20 bosons with linear forces in 3D

In the 3D continuum (ħ = 1), 20 bosons have H = Σ pᵢ²/2 + Σ rᵢⱼ, with 190 pairs. Bound the lowest energy E at zero total momentum.

Final and intermediate bounds are rounded outwards (lower ones down, upper ones up), with their coefficients rounded in the safe direction. Gaps come from the printed numbers.

1. Hall and Post's identity. At zero total momentum Σ pᵢ² = Σ (pᵢ − pⱼ)²/20, so H is 1/10 of a sum over pairs of h = −∇² + 10r.

2. A Coulomb envelope. Positive powers of r are convex in 1/r, so they lie above their tangents, and −∇² − g/r ≥ −g²/(2ℓ + 2)² at angular momentum ℓ.
Touching at r = 0.6, h ≥ −∇² + 12 − 3.6/r ≥ 12 − 3.6²/4 = 8.76.
So E ≥ 19·8.76 = 166.44.

3. Local energies. If φu > 0 and Q = r(h − ε)(φu)/φ ≥ 0, then h ≥ ε at that angular momentum, by Barta's inequality. The polynomial u is the series solution of Q = 0, cut off and rounded down.
ε = 9.5, φ = exp(−3r): Q = −ru″ − (2 − 6r)u′ + (6 − 18.5r + 10r²)u.
Then u = 1 + 3r gives Q ≥ 17.5r − 45.5r² + 30r³ ≥ 0, as 45.5² ≤ 4·17.5·30.
ε = 10.3, φ = exp(−3.4r): Q = −ru″ − (2 − 6.8r)u′ + (6.8 − 21.86r + 10r²)u.
Then u = 1 + 3.4r + 4.06r² gives Q ≥ 0.02r + 18.5r² − 54.76r³ + 40.6r⁴ ≥ 0, as 54.76² ≤ 4·18.5·40.6.
ε = 10.5, φ = exp(−4r): Q = −ru″ − (2 − 8r)u′ + (8 − 26.5r + 10r²)u.
Then u = 1 + 4r + 6.25r² + 4.5r³ gives Q ≥ 18.37r³ − 56.75r⁴ + 45r⁵ ≥ 0, as 56.75² ≤ 4·18.37·45.
ε = 10.68, φ = exp(−4.7r): Q = −ru″ − (2 − 9.4r)u′ + (9.4 − 32.77r + 10r²)u.
Then u = 1 + 4.7r + 9.26r² + 9.75r³ + 5.50r⁴ gives Q ≥ 0.03r + 0.113r² + 0.1498r³ + 31.59r⁴ − 82.74r⁵ + 55r⁶ ≥ 0, as 82.74² ≤ 4·31.59·55.
The first polynomial gives E ≥ 19·9.5 = 180.5, and the last E ≥ 19·10.68 = 202.92.

4. A trial state. With all 20 in exp(−r²/2), the relative motion has the oscillator energy 57/2, half of it kinetic, and Σ⟨rᵢⱼ⟩ = 190·2√(2/π) ≤ 303.20.

5. The upper bound. Stretching that state by t gives ⟨H⟩ ≤ 57/(4t²) + 303.2t. At t = 0.455, E ≤ 206.79.

Result: 202.92 ≤ E ≤ 206.79. Relative to the trial state's kinetic energy, (57/4)/0.455² ≈ 68.8, the gaps are 58.6% (Coulomb envelope), 38.2% (first polynomial) and 5.6% (last polynomial). The pair's numerical solution, which guided each ε, would give 206.20 (uncertified).